Chiral 3-state clock chain, with J₁, J₂, J₃ and D₂

An infinite chain has angles φ that are multiples of 120°. The energy is the sum over i of w = J₁·2cos(φᵢ − φᵢ₋₁) + J₂·2cos(φᵢ − φᵢ₋₂) + J₃·2cos(φᵢ − φᵢ₋₃) + D₂·2cos(φᵢ − φᵢ₋₂ − 120°). Bound the least energy per site, E₀, over all sequences, for (J₁, J₂, J₃, D₂) = (3, 3, 2, 1), (9, 9, 6, −4) and (8, 6, 7, 5).

Only the turns φᵢ − φᵢ₋₁ matter. Write each as a digit, in units of 120°. A sequence is a walk v → v′ on 9 states, the last two symbols, and w(x) is the cost of appending x. For any function u, u(v′) − u(v) telescopes, so E₀ ≥ min [w + u(v′) − u(v)] over all steps. Any cycle's mean cost is an upper bound, and the best u reaches the minimum mean cycle.

For (3, 3, 2, 1), no step is cheaper than appending 2 to 00, so E₀ ≥ −3 − 3 − 2 − 1 = −9. Let fₖ(v) = min [w + fₖ₋₁(v′)], with f₀ = 0, be the least cost of k steps from v.

v | w(0) | w(1) | w(2) | f₁ | f₂ | f₃ | f₄
00 | 15 | −6 | −9 | −9 | −15 | −18 | −24
01 | 3 | −9 | 6 | −9 | −12 | −15 | −21
02 | 0 | 6 | −6 | −6 | −9 | −15 | −21
10 | 9 | −6 | −3 | −6 | −15 | −18 | −21
11 | 3 | −3 | 0 | −3 | −6 | −12 | −15
12 | 6 | 0 | −6 | −6 | −9 | −15 | −21
20 | 9 | 0 | −9 | −9 | −15 | −18 | −24
21 | 9 | −9 | 0 | −9 | −12 | −15 | −21
22 | 0 | 0 | 0 | 0 | −9 | −15 | −18

Cutting the walk into free pieces of k steps gives E₀ ≥ min fₖ/k = −9, −15/2, −6, −6. Karp's algorithm finds the cycle (022), which gives E₀ ≤ −5, leaving gaps of 20%, 13%, 5.0%, 5.0%. Gaps are relative to the full range of the energy per site, from the minimum to the maximum mean cycle, 20. Take u = min [fₖ + 5k] over k = 0 to 4. Then no excess Δ = w + u(v′) − u(v) + 5 is negative:

v | u | Δ(0) | Δ(1) | Δ(2)
00 | −5 | 20 | 0 | 0
01 | −4 | 7 | 0 | 14
02 | −1 | 1 | 8 | 0
10 | −5 | 14 | 0 | 6
11 | 0 | 3 | 2 | 4
12 | −1 | 7 | 2 | 0
20 | −5 | 14 | 6 | 0
21 | −4 | 13 | 0 | 8
22 | 0 | 0 | 1 | 5

Δ vanishes along 22 → 20 → 02 → 22, which repeats (022), so E₀ = −J₂ − J₃ = −5. No other cycle ties. A cheapest fault, …(022) 02022 (022)…, pays 1 on 02 → 20. Now vary D₂ alone. As E₀ is concave, certificates at the crossings and limits (not shown) prove the whole table.

a ground state | E₀ | range
(01) | (4D₂ − 7)/2 | D₂ ≤ −3/2
(011) | D₂ − 5 | −3/2 ≤ D₂ ≤ 0
(022) | −5 | 0 ≤ D₂ ≤ 3/2
(02) | (−7 − 2D₂)/2 | D₂ ≥ 3/2

For (9, 9, 6, −4), no step is cheaper than appending 1 to 00, so E₀ ≥ −9 − 9 − 6 − 8 = −32.

v | w(0) | w(1) | w(2) | f₁ | f₂ | f₃ | f₄
00 | 52 | −32 | −20 | −32 | −52 | −69 | −89
01 | −5 | −20 | 25 | −20 | −37 | −57 | −77
02 | 7 | 25 | −32 | −32 | −46 | −60 | −77
10 | 34 | −32 | −2 | −32 | −52 | −69 | −89
11 | −5 | −2 | 7 | −5 | −37 | −57 | −74
12 | 25 | 7 | −32 | −32 | −46 | −60 | −77
20 | 34 | −14 | −20 | −20 | −52 | −66 | −80
21 | 13 | −20 | 7 | −20 | −25 | −57 | −77
22 | 7 | 7 | −14 | −14 | −28 | −45 | −59

So E₀ ≥ min fₖ/k = −32, −26, −23, −89/4. Karp's algorithm finds the cycle (011), which gives E₀ ≤ −19, leaving gaps of 18%, 9.9%, 5.6%, 4.6%. Gaps are relative to the full range, 71. Take u = min [fₖ + 19k] over k = 0 to 4. Then no excess Δ = w + u(v′) − u(v) + 19 is negative:

v | u | Δ(0) | Δ(1) | Δ(2)
00 | −14 | 71 | 0 | 0
01 | −1 | 1 | 0 | 32
02 | −13 | 25 | 56 | 0
10 | −14 | 53 | 0 | 18
11 | 0 | 0 | 17 | 13
12 | −13 | 43 | 38 | 0
20 | −14 | 53 | 18 | 0
21 | −1 | 19 | 0 | 14
22 | 0 | 12 | 25 | 5

Δ vanishes along 11 → 10 → 01 → 11, which repeats (011), so E₀ = D₂ − J₂ − J₃ = −19. No other cycle ties. A cheapest fault, …(011) 01011 (011)…, pays 1 on 01 → 10. Now vary D₂ alone.

a ground state | E₀ | range
(01) | (4D₂ − 21)/2 | D₂ ≤ −9/2
(011) | D₂ − 15 | −9/2 ≤ D₂ ≤ 0
(022) | −15 | 0 ≤ D₂ ≤ 9/2
(02) | (−21 − 2D₂)/2 | D₂ ≥ 9/2

For (8, 6, 7, 5), no step is cheaper than appending 2 to 00, so E₀ ≥ −8 − 6 − 7 − 5 = −26.

v | w(0) | w(1) | w(2) | f₁ | f₂ | f₃ | f₄
00 | 37 | −11 | −26 | −26 | −37 | −54 | −71
01 | 13 | −26 | 13 | −26 | −34 | −45 | −68
02 | −2 | 13 | −11 | −11 | −28 | −45 | −56
10 | 16 | −11 | −5 | −11 | −37 | −45 | −56
11 | 13 | −5 | −8 | −8 | −19 | −42 | −53
12 | 19 | −8 | −11 | −11 | −34 | −45 | −53
20 | 16 | 10 | −26 | −26 | −37 | −54 | −71
21 | 34 | −26 | −8 | −26 | −34 | −45 | −68
22 | −2 | −8 | 10 | −8 | −34 | −42 | −56

So E₀ ≥ min fₖ/k = −26, −37/2, −18, −71/4. Karp's algorithm finds the cycle (02), which gives E₀ ≤ −14, leaving gaps of 24%, 8.8%, 7.8%, 7.4%. Gaps are relative to the full range, 51. Take u = min [fₖ + 14k] over k = 0 to 4. Then no excess Δ = w + u(v′) − u(v) + 14 is negative:

v | u | Δ(0) | Δ(1) | Δ(2)
00 | −15 | 51 | 6 | 0
01 | −12 | 30 | 0 | 33
02 | −3 | 0 | 18 | 0
10 | −9 | 24 | 0 | 15
11 | 0 | 18 | 9 | 0
12 | −6 | 24 | 0 | 3
20 | −15 | 30 | 27 | 0
21 | −12 | 51 | 0 | 12
22 | −6 | 3 | 0 | 24

Δ vanishes along 02 → 20 → 02, which repeats (02), so E₀ = (J₁ − 2J₂ − 2J₃ − 2D₂)/2 = −14. The only other such cycle, (112), shares no state with it, so there is no residual entropy. Now vary D₂ alone.

a ground state | E₀ | range
(01) | 2D₂ − 9 | D₂ ≤ −4
(011) | D₂ − 13 | −4 ≤ D₂ ≤ 0
(022) | −13 | 0 ≤ D₂ ≤ 4
(02) | −9 − D₂ | D₂ ≥ 4